Classical Heisenberg spins on the AlB₂-type lattice, with J₁, J₂ and J₃′

The infinite AlB₂-type lattice consists of the integer points (x, y, z) with z even and x − y divisible by 3 (type A), or z odd and x − y not divisible by 3 (type B), with metric R² = 2x² + 2xy + 2y² + z². Each site has a classical unit vector S in three dimensions, and H = Σ J Sᵢ·Sⱼ, counting each pair once, with couplings labelled by symmetry class.

class | R² | example | pairs per site
1 | 2 | (1,0,1) to (0,1,1), B–B | 1
2 | 3 | (0,0,0) to (1,0,1), A–B | 4
3′ | 4 | (0,0,0) to (0,0,2), A–A | 1/3

Bound the ground-state energy per site, E₀, for (J₁, J₂, J₃′) = (5, −1, 2), (20, 7, 8), (5, 3, 3) and (−4, −1, 2).

Decimal bounds are rounded outwards (lower ones down, upper ones up). Gaps come from the printed bounds.

The Luttinger–Tisza method relaxes |S| = 1 on every site to ⟨|S|²⟩ = 1 on average. The energy is then a quadratic form in Fourier modes, so E₀ ≥ min λ(k), where λ is the lowest eigenvalue of Λ = ½ Σ J e^(ik·r), summed over the separations r from one sublattice to another. Here k·r = ux + vy + wz, and the sublattices are those of (0,0,0), (0,1,1) and (1,0,1). The nonzero upper entries are
Λ₁₁ = J₃′ cos 2w
Λ₁₂ = (1/2)J₂(e^(i(u−v+w)) + e^(i(u−v−w)) + e^(i(v+w)) + e^(i(v−w)) + e^(i(−u+w)) + e^(i(−u−w)))
Λ₁₃ = (1/2)J₂(e^(i(u+w)) + e^(i(u−w)) + e^(i(−v+w)) + e^(i(−v−w)) + e^(i(−u+v+w)) + e^(i(−u+v−w)))
Λ₂₃ = (1/2)J₁(e^(i(u−v)) + e^(iv) + e^(−iu))

Symmetric points of the zone, with some exact eigenvalues, are:
k₁ = (0°, 0°, 0°): −3J₁/2, and two more
k₂ = (0°, 0°, 90°): −J₃′, −3J₁/2, 3J₁/2
k₃ = (120°, 0°, 0°): 0 (×2), J₃′
k₄ = (120°, 60°, 0°): J₁/2, and two more
k₅ = (120°, 0°, 90°): −J₃′, 0 (×2)
k₆ = (120°, 60°, 90°): −J₃′, −J₁/2, J₁/2

For (5, −1, 2), in terms of each class's mean C = ⟨Sᵢ·Sⱼ⟩, the energy per site is E = 5C₁ − 4C₂ + (2/3)C₃′ ≥ −29/3. A squared sum of the spins a, b, c, … of a cluster is never negative, and averaging it over the cluster's symmetry images constrains these means. Brackets give the classes of its pairs. Elaborate squares can do better than simple ones, but are listed only where they match the best bound from λ.
On the tetrahedron a (0,0,0), b (1,0,1), c (0,1,1), d (0,0,2) [bc in class 1; ab, ac, bd, cd in 2; ad in 3′], ⟨|2b + 2c − a − d|²⟩ = 10 + 8C₁ − 16C₂ + 2C₃′, so L₁ = 5 + 4C₁ − 8C₂ + C₃′ ≥ 0. So E + 17/3 = (1/2)L₁ + 3(1 + C₁) + (1/6)(1 + C₃′) ≥ 0.
In floating point, λ = −15/2, −15/2, 0, −2.9075, −2, −5/2 at the symmetric points. The least found is −15/2, at k₁ and k₂. That is weaker than the bound so far. The eigenvector at (0°, 0°, 60°) would need |S|² = (0, 3/2, 3/2) on the sublattices.
Lyons and Kaplan fix ⟨|S|²⟩ on each type of site, so a shift of Λ’s diagonal that sums to zero costs unit spins nothing. Adding −11/3 on A and 11/6 on B lifts the least λ to −17/3, at k₁, k₂, k₅ and k₆.
Coplanar spins at azimuth k·r + φ on the site at r (one φ for each sublattice), with k = (0°, 0°, 90°), φ = (0°, 180°, 0°), all at polar angle 90° (as whenever none is given), have C = (−1, 0, −1) and E = −17/3. So E₀ = −17/3. Relative to the size of the upper bound, the gaps were 71% (bonds) and 0 (squares).

For (20, 7, 8), E = 20C₁ + 28C₂ + (8/3)C₃′ ≥ −152/3.
On the sites of L₁, ⟨|a + b + c + d|²⟩ = 4 + 2C₁ + 8C₂ + 2C₃′, so L₂ = 2 + C₁ + 4C₂ + C₃′ ≥ 0.
On the sites of L₁, ⟨|a + 3b + 3c + d|²⟩ = 20 + 18C₁ + 24C₂ + 2C₃′, so L₃ = 10 + 9C₁ + 12C₂ + C₃′ ≥ 0. So E + 68/3 = (1/2)L₂ + (13/6)L₃ ≥ 0.
Here λ = −30, −30, 0, −14.3791, −8, −10 at the symmetric points. The least found is −30, at k₁ and k₂. That is weaker than the bound so far. The eigenvector at (0°, 0°, 15°) would need |S|² = (0, 3/2, 3/2) on the sublattices.
Adding −44/3 on A and 22/3 on B lifts the least λ to −68/3, at k₁, k₂, k₅ and k₆.
Coplanar spins with k = (0°, 0°, 90°), φ = (0°, 180°, 0°) have C = (−1, 0, −1) and E = −68/3. So E₀ = −68/3. The gaps were 124% (bonds) and 0 (squares).

For (5, 3, 3), E = 5C₁ + 12C₂ + C₃′ ≥ −18.
On the triangle a (0,0,0), b (1,0,1), c (0,1,1) [bc in 1; ab, ac in 2], L₄ = ⟨|a + b + c|²⟩ = 3 + 2C₁ + 4C₂ ≥ 0. So E + 8 = L₂ + 2L₄ ≥ 0.
Here λ = −7.6753, −15/2, 0, −4.8059, −3, −3 at the symmetric points. The least found is −7.6753, at k₁. A grid of N steps along each reciprocal period misses at most B(2π/N)²/8, where B sums bounds on Λ's second derivatives in those phases. With B = 31/2, the grids N = 8, 64, 8192 (refined only where needed, in interval arithmetic) each have the least λ = −7.67527, and so prove E₀ ≥ −8.9, −7.694, −7.6753, in 0.2 s. The eigenvector at (0°, 0°, 0°) would need |S|² = (1.76, 0.62, 0.62) on the sublattices.
Adding 1/5 on A and −1/10 on B lifts the least λ to −38/5, at k₁ and k₂. With B = 31/2, the grid N = 4096 has the least λ = −38/5, and so proves E₀ ≥ −7.6001, in 10 s.
Coplanar spins with k = (0°, 0°, 0°), φ = (0°, 126.9°, −126.9°) have C = (−0.27899, −0.60042, 1) and E ≤ −7.5999. So −7.6001 ≤ E₀ ≤ −7.5999. The gaps were 137% (bonds), 5.3% (squares), 0.99% (Luttinger–Tisza) and 0.0026% (Lyons–Kaplan, all from the grid and rounding).

For (−4, −1, 2), E = −4C₁ − 4C₂ + (2/3)C₃′ ≥ −26/3.
On (0,0,0), (1,0,1), (0,0,2) [ab, bc in 2; ac in 3′], ⟨|a − 2b + c|²⟩ = 6 − 8C₂ + 2C₃′, so L₅ = 3 − 4C₂ + C₃′ ≥ 0. So E + 22/3 = (2/3)L₅ + 4(1 − C₁) + (4/3)(1 − C₂) ≥ 0.
Here λ = −7.8310, −6, 0, −2, −2, −2 at the symmetric points. The least found is −7.8310, at k₁. That is weaker than the bound so far. The eigenvector at (0°, 0°, 0°) would need |S|² = (0.4710, 1.2645, 1.2645) on the sublattices.
Adding −10/3 on A and 5/3 on B lifts the least λ to −22/3, at k₁.
Collinear spins with k = (0°, 0°, 0°), φ = (0°, 0°, 0°) have C = (1, 1, 1) and E = −22/3. So E₀ = −22/3. The gaps were 18% (bonds) and 0 (squares).